Four estimates tested against bounds for the Bose–Hubbard model on a wheel with five spokes

The bonds ⟨ij⟩ are 1–2, 1–5, 1–6, 2–3, 2–6, 3–4, 3–6, 4–5, 4–6, 5–6. N bosons have H = −Σ t(bᵢ†bⱼ + bⱼ†bᵢ) + Σ U nᵢ(nᵢ − 1)/2. On which side of the lowest eigenvalue E₀ do the usual estimates from three moments of a state φ fall?
  (a) N = 3; t = 1; U = 1; φ is built from a configuration of lowest energy
  (b) N = 3; t = 1; U = 12; φ is built from a configuration of lowest energy

Bounds are rounded outwards (lower ones down, upper ones up), while estimates and Ritz values are rounded to the nearest. Percentages come from the rounded numbers as printed.

(a) Use the symmetric wavefunction ψ of the N positions, labelled by the sites' occupations. A hop from a site with n bosons then carries a factor n. No off-diagonal element is positive, so by Perron–Frobenius some ground state is nonnegative and has every symmetry. Up to the site permutations (1 2 3 4 5) and (1 2)(3 5), the amplitudes (with their weights) are ψ₁ on 300000 (5), ψ₂ on 210000 (30), ψ₃ on 201000 (30), ψ₄ on 200001 (15), ψ₅ on 111000 (30), ψ₆ on 110100 (30), ψ₇ on 110001 (30), ψ₈ on 101001 (30), ψ₉ on 100002 (15), ψ₁₀ on 000003 (1). The weight w counts the configurations that share an amplitude, times N!/Π nᵢ!. H is symmetric for the squared norm Σ wψ², and ⟨H⟩ = Σ wψ(Hψ)/Σ wψ². On the amplitudes, H acts as
  (Hψ)₁ = 3ψ₁ − 6ψ₂ − 3ψ₄
  (Hψ)₂ = −ψ₁ − ψ₂ − ψ₃ − ψ₄ − 2ψ₅ − 2ψ₇
  (Hψ)₃ = −ψ₂ − ψ₄ − 2ψ₅ − 2ψ₆ − 2ψ₈
  (Hψ)₄ = −ψ₁ − 2ψ₂ − 2ψ₃ + ψ₄ − 4ψ₇ − 2ψ₉
  (Hψ)₅ = −2ψ₂ − 2ψ₃ − 2ψ₆ − 2ψ₇ − ψ₈
  (Hψ)₆ = −2ψ₃ − 2ψ₅ − 2ψ₆ − ψ₇ − 2ψ₈
  (Hψ)₇ = −2ψ₂ − 2ψ₄ − 2ψ₅ − ψ₆ − 2ψ₈ − 2ψ₉
  (Hψ)₈ = −2ψ₃ − ψ₅ − 2ψ₆ − 2ψ₇ − 2ψ₈ − 2ψ₉
  (Hψ)₉ = −2ψ₄ − 4ψ₇ − 4ψ₈ − ψ₉ − ψ₁₀
  (Hψ)₁₀ = −15ψ₉ + 3ψ₁₀

φ = (0, 0, 0, 0, 1, 0, 0, 0, 0, 0) has Hφ = (0, −2, −2, 0, 0, −2, −2, −1, 0, 0) and H²φ = (12, 8, 8, 16, 17, 12, 8, 14, 12, 0). Its means of H, H² and H³ are 0/30, 510/30, −2580/30, so its energy is η = 0, with variance σ² = 17 and third central moment κ = −86. In the span of φ and Hφ, the Ritz values are η + y ± √(y² + σ²) with y = κ/(2σ²), here −43/17 ± √(1849/289 + 17) ≈ −7.367, 2.308, and φ's squared overlap with the lower state is p = [1 + y/√(y² + σ²)]/2 ≈ 0.239.

For any positive ψ, the lowest level is a weighted average of the entry-by-entry ratios Hψ/ψ, as the overlap of ψ with that nonnegative ground state shows. So the least ratio is a lower bound (Barta), while ⟨H⟩ is an upper bound. ψ = (19, 23, 24, 32, 26, 27, 36, 37, 46, 54) gives Hψ = (−177, −222, −235, −317, −257, −264, −355, −366, −456, −528), with ratios of about −9.32, −9.65, −9.79, −9.91, −9.88, −9.78, −9.86, −9.89, −9.91, −9.78. The least gives E₀ ≥ −228/23 ≥ −9.9131, and ⟨H⟩ = (−16815 − 153180 − 169200 − 152160 − 200460 − 213840 − 383400 − 406260 − 314640 − 28512)/(1805 + 15870 + 17280 + 15360 + 20280 + 21870 + 38880 + 41070 + 31740 + 2916) ≤ −9.8442.

Hence −9.9131 ≤ E₀ ≤ −9.8442, a gap of 0.70% of the trial energy's depth below the best unsymmetrized configuration (at 0). Numerically (uncertified) E₀ ≈ −9.8452, so the lower bound has 99% of the slack.

Set against that enclosure, the estimates from φ (with the Ritz values and p unrounded) are
  Weinstein, η − σ: −4.123, above E₀
  Temple, η − σ²/(β − η) with the upper Ritz value for β: −7.367, above E₀
  Davidson, which multiplies the lower Ritz value's gain on η by 2 − p: −12.976, below E₀
  connected moments, η − σ⁴/κ: 3.360, above E₀
Temple's formula has returned the lower Ritz value, an upper bound: it needs a β that is at most the second level. Weinstein's interval η ± σ always holds some level, but here not the lowest.

(b) Now
  (Hψ)₁ = 36ψ₁ − 6ψ₂ − 3ψ₄
  (Hψ)₂ = −ψ₁ + 10ψ₂ − ψ₃ − ψ₄ − 2ψ₅ − 2ψ₇
  (Hψ)₃ = −ψ₂ + 11ψ₃ − ψ₄ − 2ψ₅ − 2ψ₆ − 2ψ₈
  (Hψ)₄ = −ψ₁ − 2ψ₂ − 2ψ₃ + 12ψ₄ − 4ψ₇ − 2ψ₉
  (Hψ)₅ = −2ψ₂ − 2ψ₃ − 2ψ₆ − 2ψ₇ − ψ₈
  (Hψ)₆ = −2ψ₃ − 2ψ₅ − 2ψ₆ − ψ₇ − 2ψ₈
  (Hψ)₇ = −2ψ₂ − 2ψ₄ − 2ψ₅ − ψ₆ − 2ψ₈ − 2ψ₉
  (Hψ)₈ = −2ψ₃ − ψ₅ − 2ψ₆ − 2ψ₇ − 2ψ₈ − 2ψ₉
  (Hψ)₉ = −2ψ₄ − 4ψ₇ − 4ψ₈ + 10ψ₉ − ψ₁₀
  (Hψ)₁₀ = −15ψ₉ + 36ψ₁₀

φ = (0, 0, 0, 0, 1, 0, 0, 0, 0, 0) has Hφ = (0, −2, −2, 0, 0, −2, −2, −1, 0, 0) and H²φ = (12, −14, −14, 16, 17, 12, 8, 14, 12, 0). Its means of H, H² and H³ are 0/30, 510/30, 60/30, so η = 0, with σ² = 17 and κ = 2. The Ritz values are 1/17 ± √(1/289 + 17) ≈ −4.065, 4.182, and p ≈ 0.507.

ψ = (3, 13, 18, 16, 42, 51, 48, 59, 27, 10) gives Hψ = (−18, −87, −135, −119, −319, −388, −365, −448, −200, −45), with ratios of about −6, −6.69, −7.5, −7.44, −7.60, −7.61, −7.60, −7.59, −7.41, −4.5. The least gives E₀ ≥ −388/51 ≥ −7.6079, and ⟨H⟩ = (−270 − 33930 − 72900 − 28560 − 401940 − 593640 − 525600 − 792960 − 81000 − 450)/(45 + 5070 + 9720 + 3840 + 52920 + 78030 + 69120 + 104430 + 10935 + 100) ≤ −7.5738.

Hence −7.6079 ≤ E₀ ≤ −7.5738, a gap of 0.45% of the trial energy's depth below the best unsymmetrized configuration (at 0). Numerically E₀ ≈ −7.5748, so the lower bound has 97% of the slack.

Set against that enclosure, the estimates from φ (with the Ritz values and p unrounded) are
  Weinstein: −4.123, above E₀
  Temple: −4.065, above E₀
  Davidson: −6.068, above E₀
  connected moments: −144.500, below E₀